12 + 3 unequal charges on the sphere S² with the Gaussian core exp(−3r²)

15 classical particles lie on the unit sphere in ℝ³: 12 of kind A with charge q = 1 and 3 of kind B with charge q = 3. A pair at chord distance r has the energy qq′ times exp(−3r²). Enclose the lowest total energy E₀.

Bounds are rounded outwards (lower ones down, upper ones up). Unless stated otherwise, gaps come from the printed bounds, and shares of the gap are rounded so that they add up.

With t = x·y = 1 − r²/2, two unit charges have f(t) = exp(6t − 6). The zonal polynomials of S² are P₁ = t, P₂ = (3t² − 1)/2, P₃ = (5t³ − 3t)/2, P₄ = (35t⁴ − 30t² + 3)/8, … By the addition theorem, Σ_ij z_i z_j P_k(t_ij) ≥ 0 for any weights z.

First take z = q. Then any h = Σ c_k P_k ≤ f with c₁, c₂, … ≥ 0 gives E₀ ≥ [441c₀ − 39h(1)]/2, as Σq = 21 and Σq² = 39. That is the Delsarte–Yudin problem for M = 147/13 ≈ 11.308 equal particles. If their low multipoles vanished, a particle's partners would have Σ t^j = M⟨t^j⟩ − 1, with the uniform average ⟨t^j⟩, that is −1, 2.7692, −1, 1.2615, −1, … The best h of degree m touches f at the nodes t of their Gauss or Radau rule, with weights w, and proves 19.5 Σ w f. The table uses the unrounded t and w.
m | t (w) | f(t) | lower bound
1 | −0.097 (10.31) | 0.001385 | 0.27
2 | −1 (2.49), 0.190 (7.82) | 6.144×10⁻⁶, 0.007754 | 1.18
3 | −0.648 (4.75), 0.374 (5.56) | 5.092×10⁻⁵, 0.02336 | 2.53
4 | −1 (0.88), −0.474 (4.58), 0.422 (4.85) | 6.144×10⁻⁶, 0.0001442, 0.03116 | 2.96

A single h touches f at the same t for all pairs, whatever their charges. Instead give pairs of the kinds a and b their own h_ab = c_ab + Σ G_k[a, b] P_k ≤ f. If the matrices G_k are positive semidefinite, each multipole term T_k = ½ Σ_ij q_i q_j G_k[a_i, a_j] P_k(t_ij) is nonnegative, and E is a constant plus Σ_pairs qq′(f − h_ab) + Σ T_k. A certificate of degree 4, checked in interval arithmetic, is
h_AA = 0.055671 + 0.14799 P₁ + 0.15832 P₂ + 0.11334 P₃ + 0.04734 P₄
h_AB = 0.040336 + 0.09615 P₁ + 0.09527 P₂ + 0.05637 P₃ + 0.01692 P₄
h_BB = 0.027286 + 0.06247 P₁ + 0.05733 P₂ + 0.02819 P₃ + 0.00605 P₄
The G_k pass an exact positivity test, with determinants 1.1×10⁻⁷, 1.1×10⁻⁷, 1.7×10⁻⁵, 1.2×10⁻⁷. The constant is qq′c_ab for each pair, less ½q² Σ_k G_k[a, a] for each particle:
E₀ ≥ 66 × 0.055671 + 108 × 0.040336 + 27 × 0.027286 − 6 × 0.46699 − 13.5 × 0.15404 = 3.885816.

Semidefinite programs give the best certificates. The middle columns are the dual optimum's nearest shell with at least 0.05 partners, as t (partners), and are uncertified.
degree | A around A | A around B | B around B | lower bound | seconds
1 | −0.034 (11) | −0.106 (12) | −0.177 (2) | 0.29 | 0.08
2 | 0.28 (8.67) | 0.178 (8.28) | 0.077 (2) | 1.33 | 0.1
4 | 0.592 (4.67) | 0.393 (5.22) | 0.25 (1.43) | 3.886 | 0.2
5 | 0.627 (4.13) | 0.411 (4.47) | 0.265 (1.83) | 4.161 | 0.2
6 | 0.624 (4.2) | 0.441 (3.65) | 0.297 (2) | 4.2412 | 0.2
10 | 0.626 (4.11) | 0.441 (3.84) | 0.292 (1.89) | 4.2450 | 0.4
18 | 0.627 (4.1) | 0.441 (3.79) | 0.293 (1.92) | 4.2466 | 0.7

The best of 800 numerical descents (point group D3h) has its nearest pairs in these ranges (up to four in a row).
pairs | t (partners) | energy of all such pairs
A around A | 0.64 to 0.6 (3.5), −0.05 (1), −0.17 to −0.21 (3), −0.53 (0.5) | 2.1397
A around B | 0.49 to 0.45 (6), −0.24 (4), −0.9 (2) | 2.1688
B around B | −0.5 (2) | 0.0033
So 4.2466 ≤ E₀ ≤ 4.3118. Relative to the upper bound, the gap is 31% with a single h of degree 4, and with matrices 93% at degree 1, 69% at 2, 9.9% at 4, 3.5% at 5, 1.6% at 6, 1.5% at 10 and 1.5% at 18.

From unrounded values, the last gap comes from f − h on BB pairs (35%), f − h on AB pairs (20%), T₃ (14%), f − h on AA pairs (7%) and other terms, each no larger (24% in all). In the degree-18 certificate, the top eigenvectors of G₁, G₂, …, times the charges, weight a B 1.87, 1.69, 1.37, 0.83, 0.07, −1.14 times as much as an A, against the charge ratio 3.